Lower bounds from smaller clusters, for charges (+3, +1, −1, −1, −2) of masses (5, 3, 3, 3, 1) in a plane

Five point charges move in a continuous plane, with H = Σ pᵢ²/2mᵢ + Σᵢ<ⱼ qᵢqⱼ/rᵢⱼ and ħ = 1. Particles 1 to 5 have charges +3, +1, −1, −1, −2 and masses 5, 3, 3, 3, 1. E is the bottom of the spectrum, at zero total momentum, with identical particles symmetric in space. Labels such as 13 name groups of particles. Bound E by splitting H.

Bounds are rounded outwards (lower ones down, upper ones up), with each ν in the sums over pairs rounded down. Gaps, and percentages of them, come from the printed numbers.

If H is split into pieces, E is at least the sum of their ground energies. An attraction −g/r with kinetic energy νk²/2, where the momentum k is conjugate to the separation, has the ground energy −2g²/ν. An isolated pair has ν = 1/mᵢ + 1/mⱼ:
attracting pairs | g | ν | energy alone
13, 14 | 3 | 8/15 | −33.75
15 | 6 | 1.2 | −60
23, 24 | 1 | 2/3 | −3
25 | 2 | 4/3 | −6

Drop the repulsions (12, 34, 35, 45) and divide each particle's kinetic energy equally among its attractions. Rounded down, the pairs get ν₁₃ = ν₁₄ = 7/30; ν₁₅ = 17/30; ν₂₃ = ν₂₄ = 5/18; ν₂₅ = 11/18, so E ≥ −2[2 × 9/(7/30) + 36/(17/30) + 2 × 1/(5/18) + 4/(11/18)] ≥ −308.84. Better, particle 1 gives 0.49 to 13, 0.48 to 14 and 0.03 to 15; 2 gives 0.36 to 23, 0.36 to 24 and 0.28 to 25; 3 gives 0.95 to 13 and 0.05 to 23; 4 gives 0.95 to 14 and 0.05 to 24; 5 gives 0.82 to 15 and 0.18 to 25. Then ν₁₃ = 0.4146; ν₁₄ = 0.4126; ν₁₅ = 0.826; ν₂₃ = ν₂₄ = 0.1366; ν₂₅ = 0.2733, and E ≥ −2[9/0.4146 + 9/0.4126 + 36/0.826 + 2 × 1/0.1366 + 4/0.2733] ≥ −232.77.

At zero total momentum p₁ can be eliminated, and any combination Σcₙpₙ with cⱼ − cᵢ = 1 (and c₁ = 0) is conjugate to the separation of i and j. A semidefinite program picks
k₁₃ = 0.334p₂ + p₃ + 0.203p₄ + 0.158p₅, ν₁₃ = 0.471
k₁₄ = 0.334p₂ + 0.203p₃ + p₄ + 0.158p₅, ν₁₄ = 0.471
k₁₅ = 0.228p₂ + 0.119p₃ + 0.119p₄ + p₅, ν₁₅ = 1.087
k₂₃ = −0.676p₂ + 0.324p₃ − 0.064p₄ − 0.071p₅, ν₂₃ = 0.225
k₂₄ = −0.676p₂ − 0.064p₃ + 0.324p₄ − 0.071p₅, ν₂₄ = 0.225
k₂₅ = −0.58p₂ − 0.072p₃ − 0.072p₄ + 0.42p₅, ν₂₅ = 0.491
To three decimals, Σνk² is 0.532p₂² + 0.533p₃² + 0.533p₄² + 1.199p₅² + 0.399p₂·p₃ + 0.399p₂·p₄ + 0.399p₂·p₅ + 0.4p₃·p₄ + 0.4p₃·p₅ + 0.4p₄·p₅, and twice the kinetic energy is 0.533p₂² + 0.533p₃² + 0.533p₄² + 1.2p₅² + 0.4p₂·p₃ + 0.4p₂·p₄ + 0.4p₂·p₅ + 0.4p₃·p₄ + 0.4p₃·p₅ + 0.4p₄·p₅. Unrounded, the latter minus the former is positive semidefinite. So E ≥ −2[2 × 9/0.471 + 36/1.087 + 2 × 1/0.225 + 4/0.491] ≥ −176.75.

A triple can also keep part of a repulsion. Each takes a positive part of the kinetic form, which fixes its three ν (rounded here, with their shares of the isolated values; the rest of each is spent in triples that lack that pair). Its energy is at least inf (hφ)/φ for its Hamiltonian h and any φ > 0 (Barta). Here log φ is a polynomial of 255 terms in compactified distances, and Bernstein expansions verify the infimum. With optimized shares:
134: potential −0.9/r₁₃ − 0.9/r₁₄ + 1/r₃₄, with ν₁₃ = 0.1592 (30%), ν₁₄ = 0.1592 (30%), ν₃₄ = 0.0899 (13%). Its pair 13 alone would have −10.18, and the triple is above −11.104.
135 (and likewise 145): potential −1.65/r₁₃ − 2.25/r₁₅ + 2/r₃₅, with ν₁₃ = 0.2660 (50%), ν₁₅ = 0.4214 (35%), ν₃₅ = 0.3560 (27%). Its pair 15 alone would have −24.03, and the triple is above −24.844.
123 (and likewise 124): potential −0.45/r₁₃ − 1/r₂₃ + 0.705/r₁₂, with ν₁₃ = 0.09801 (18%), ν₂₃ = 0.32869 (49%), ν₁₂ = 0.09251 (17%). Its pair 23 alone would have −6.085, and the triple is above −6.196.
125: potential −1.5/r₁₅ − 2/r₂₅ + 1.59/r₁₂, with ν₁₅ = 0.3550 (30%), ν₂₅ = 0.7334 (55%), ν₁₂ = 0.1270 (24%). Its pair 15 alone would have −12.68, and the triple is above −15.957.
No attraction goes to 234, 235 or 245. So E ≥ −11.104 − 2 × 24.844 − 2 × 6.196 − 15.957 ≥ −89.15.

From above, 300 correlated Gaussians give E ≤ −79.83, in ball arithmetic. Relative to that energy:
pieces | E ≥ | gap | seconds
pairs, equal shares | −308.84 | 287% | –
pairs, tuned shares | −232.77 | 192% | –
pairs, mixed momenta | −176.75 | 121% | 0.03
triples | −89.15 | 12% | 210
Thus −89.15 ≤ E ≤ −79.83, from the row for triples. Triples close 90% of the gap that pairs leave.

The rest is uncertified. The triples' own trial energies add up to −87.85, so up to about 14% of their gap comes from bounding them, and the rest from the splitting. With the repulsions dropped, the best triples would give about −171. In the Gaussian state the repulsion is 14.3 (12), 8.45 (34) and 33.0 (35, 45), or 58% of the pairs' gap of 96.92. Each triple's mean in that state exceeds its bound. The last column is the loss, relative to |E|, of the best splitting without that triple and its copies.
triple | mean | excess, over all copies | loss without it
134 | −9.846 | 1.258 | 6.6%
135 (×2) | −22.894 | 3.900 | 41%
123 (×2) | −5.079 | 2.234 | 5.6%
125 | −14.041 | 1.916 | 10%

The relaxations' optimal ⟨1/r⟩, beside the Gaussian state's:
pairs | coupling | pairs' optimum | triples' optimum | Gaussians
12 | +3 | dropped | 5.2 | 4.75
13, 14 | −3 | 25.5 | 16 | 16.0
15 | −6 | 22.1 | 16 | 16.2
23, 24 | −1 | 17.8 | 8.8 | 5.54
25 | −2 | 16.3 | 7.9 | 5.39
34 | +1 | dropped | 6.2 | 8.45
35, 45 | +2 | dropped | 6.3 | 8.24